Bound states of a waveguide dead end with one lead

· · · A · · ·
· · · B · · ·
· · · C · D ·
· · E F G H I
J K L M · · ↓
· N · · · · ·

The lettered columns are 2, 2, 3, 3, 3, 2 and 3 wide, and the rows, from the top, 3, 2, 3, 2, 3 and 2 high. The arrow continues its row or column to infinity. With hard walls, bound the eigenvalues λₙ of −∇² below the continuum.

Bounds are rounded outwards (lower ones down, upper ones up). Gaps and binding energies come from the printed numbers.

The lead is 3 wide, so the continuum's edge is π²/9 = 1.096623. Hersch's method gives each shared border its own number p, and adds p∫ψ² over that border to the energy on one side and −p∫ψ² on the other, which changes nothing in total. Each piece then separates into intervals with these Robin coefficients at their ends (∞ at walls), and λ₁ is at least the lowest piece's level. The table gives each interval's two coefficients and its ground state, with rounded constants and coordinates measured within the piece, and adds up the exact levels, each rounded down.

piece | x ends: ground state | y ends: ground state | level ≥
A | (∞, ∞): sin(πx/3) | (−0.77, ∞): sinh(0.753(3−y)) | 1.096 − 0.568 = 0.528
B | (∞, ∞): sin(πx/3) | (−0.75, 0.77): sinh(0.749(2−y) + 2.1) | 1.096 − 0.561 = 0.535
C | (∞, ∞): sin(πx/3) | (−0.75, 0.75): exp(−0.75y) | 1.096 − 0.563 = 0.533
D | (∞, ∞): sin(πx/2) | (−1.39, ∞): sinh(1.39(3−y)) | 2.467 − 1.931 = 0.536
E | (∞, −0.14): sin(0.415x) | (−0.24, ∞): sin(0.593(2−y)) | 0.172 + 0.351 = 0.523
F | (0.14, 1.39): sin(0.500(3−x) + 0.35) | (0.04, 0.75): cos(0.520y − 0.077) | 0.249 + 0.270 = 0.519
G | (−1.39, 0.97): cosh(1.39(3−x) + 0.86) | (∞, ∞): sin(πy/2) | −1.933 + 2.467 = 0.534
H | (−0.97, 0.82): cosh(0.973(2−x) + 1.2) | (∞, 1.39): sin(1.21y) | −0.948 + 1.469 = 0.521
I | (−0.82, ∞): sinh(0.807(3−x)) | (0.76, ∞): sin(1.09(2−y)) | −0.652 + 1.187 = 0.535
J | (∞, −0.83): sinh(0.752x) | (∞, ∞): sin(πy/3) | −0.566 + 1.096 = 0.530
K | (0.83, −0.51): sinh(0.468x + 0.64) | (1.4, ∞): sin(0.863(3−y)) | −0.220 + 0.744 = 0.524
L | (0.51, 0): cos(0.331(3−x)) | (∞, 0.24): sin(0.643y) | 0.109 + 0.413 = 0.522
M | (0, ∞): cos(πx/6) | (∞, −0.04): sin(0.497y) | 0.274 + 0.246 = 0.520
N | (∞, ∞): sin(πx/2) | (∞, −1.4): sinh(1.39y) | 2.467 − 1.930 = 0.537

The lead at I, with p = −0.76, has π²/9 − 0.76² ≥ 0.519. So λ₁ ≥ 0.519.

Cutting off a lead 1.5 widths down with a Robin wall of coefficient κ leaves a tail that costs at least its threshold minus κ². So λₙ is at least the smaller of that and the cut region's n-th level, which finite elements bound by Lehmann–Goerisch. The same functions, with tails that decay at the rate κ, give upper bounds. Binding is the edge minus the upper bound.

n | κ | lower | upper | binding/edge | gap/binding
1 | 0.7253 | 0.570381 | 0.570386 | 48.0% | 0.00095%
2 | 0.2921 | 1.01122 | 1.01127 | 7.78% | 0.059%

Neumann cuts at the arrows' tails leave level 3 at or above 1.201, so exactly two levels lie below the edge. The maps give the trial probabilities in percent (uncertified), with the sign of ψ, or ± where both signs matter.

n = 1, with under 1% in the lead:
 ·  ·  · <1  ·  ·  ·
 ·  ·  · <1  ·  ·  ·
 ·  ·  ·  2  · <1  ·
 ·  · 14 22 <1 <1 <1
<1  2 32 28  ·  ·  ·
 · <1  ·  ·  ·  ·  ·

n = 2, with under 1% in the lead:
  ·   ·   ·  <1   ·   ·   ·
  ·   ·   ·  −1   ·   ·   ·
  ·   ·   · −13   ·  <1   ·
  ·   ·  ±3 −22  −1  <1  <1
 +3 +22 +29  −5   ·   ·   ·
  ·  +1   ·   ·   ·   ·   ·